Frustrating spins 1 on a 7-site fragment of the face-centred cubic lattice

All 7 sites have spin s = 1. H = Σ J Sᵢ·Sⱼ over 11 bonds:
J = 1 on 1–2, 2–6, 3–4, 3–6, 5–6, 5–7
J = x on 2–3, 2–5, 3–5, 4–6, 6–7
As x rises from 0, bound the first point x* at which the ground state's total spin changes.

Bounds are rounded outwards (lower ones down, upper ones up), and the intercepts and slopes of the states' lines are rounded up. Percentages come from the printed bounds.

Write H = A + xB. For x ≤ 0, Lieb–Mattis applies to the sublattices {1,4,6,7} and {2,3,5}, of spins 4×1 = 4 and 3×1 = 3, so S = 1. Let E be the lowest energy with S = 1, and F that of the other 7 sectors. Certified diagonalization (<0.1 s) gives, at x = 0:
S | multiplets | energy ≥ | slope ⟨B⟩ ≤
0 | 36 | −7.883 | 2.464
1 | 91 | −8.527 | 3.748
2 | 105 | −7.440 | 4.039
3 | 84 | −5.956 | 4.072
4 | 49 | −4.040 | 4.047
The 3 sectors left out have energy ≥ −1.763.

Split B into solvable pieces, with S(…) summing spins:
  0.5 S(2,3,5)² ≥ 0
  S₆·S(4,7) ≥ −1×(2 + 1) = −3
Subtract the squares' s(s+1) terms, 1.5×2 = 3. So B ≥ −3 − 3 = −6. By Weyl, F ≥ −7.883 − 6x while E's state at x = 0 gives E ≤ −8.526 + 3.748x, so x* ≥ 0.643/9.748 ≥ 0.0659.

E and F are concave, so they lie above their chords and below their states' lines ⟨A⟩ + x⟨B⟩. The spin holds while one of E's lines is under F's chords, and has changed once one of F's lines is under E's chords. A coarse scan first finds the spin changed at x = 0.5, so start there.
x = 0.5: E ≥ −7.334 with line −7.426 + 0.185x, and F ≥ −7.425 (S = 0) with line −6.619 − 1.611x.
  −8.526 + 3.748x minus F's chord is −0.643 at 0 and 0.773 at 0.5, so x* ≥ 0.5×0.643/1.416 ≥ 0.22.
  −6.619 − 1.611x minus E's chord is 1.908 at 0 and −0.0905 at 0.5, so x* ≤ 0.5×1.908/1.9985 ≤ 0.48.
x = 0.4: E ≥ −7.41 with line −7.938 + 1.321x, and F ≥ −7.329 (S = 0) with line −7.201 − 0.316x.
  [0, 0.4] is safe: at worst, where two of E's lines meet at 0.588/2.427, −7.617 < −7.548.
  −7.938 + 1.321x minus F's chord is −0.0806 at 0.4 and 0.1475 at 0.5, so x* ≥ 0.4 + 0.1×0.0806/0.2281 ≥ 0.435.
  −6.619 − 1.611x minus E's chord is 0.1466 at 0.4 and −0.0905 at 0.5, so x* ≤ 0.4 + 0.1×0.1466/0.2371 ≤ 0.462.
x = 0.45: E ≥ −7.3577 with line −7.7017 + 0.7647x, and F ≥ −7.3602 (S = 0) with line −6.9263 − 0.9639x.
  −7.7017 + 0.7647x minus F's chord is −0.06682 at 0.4 and 0.002615 at 0.45, so x* ≥ 0.4 + 0.05×0.06682/0.069435 ≥ 0.4481.
  −6.9263 − 0.9639x minus E's chord is 0.09814 at 0.4 and −0.002355 at 0.45, so x* ≤ 0.4 + 0.05×0.09814/0.100495 ≤ 0.4489.

So 0.4481 ≤ x* ≤ 0.4489. The width is 0.18% of the lower end, and Weyl's bound reached 15% of that end. To first order in x, S = 0 would cross at (−7.883 + 8.527)/(3.748 − 2.464) ≈ 0.502. Classical spins start to cant near 0.232. Further diagonalization finds a ground state with S = 0 at x = 0.45, 0.5, 1, 1.5, 2, 3, 5 and 10.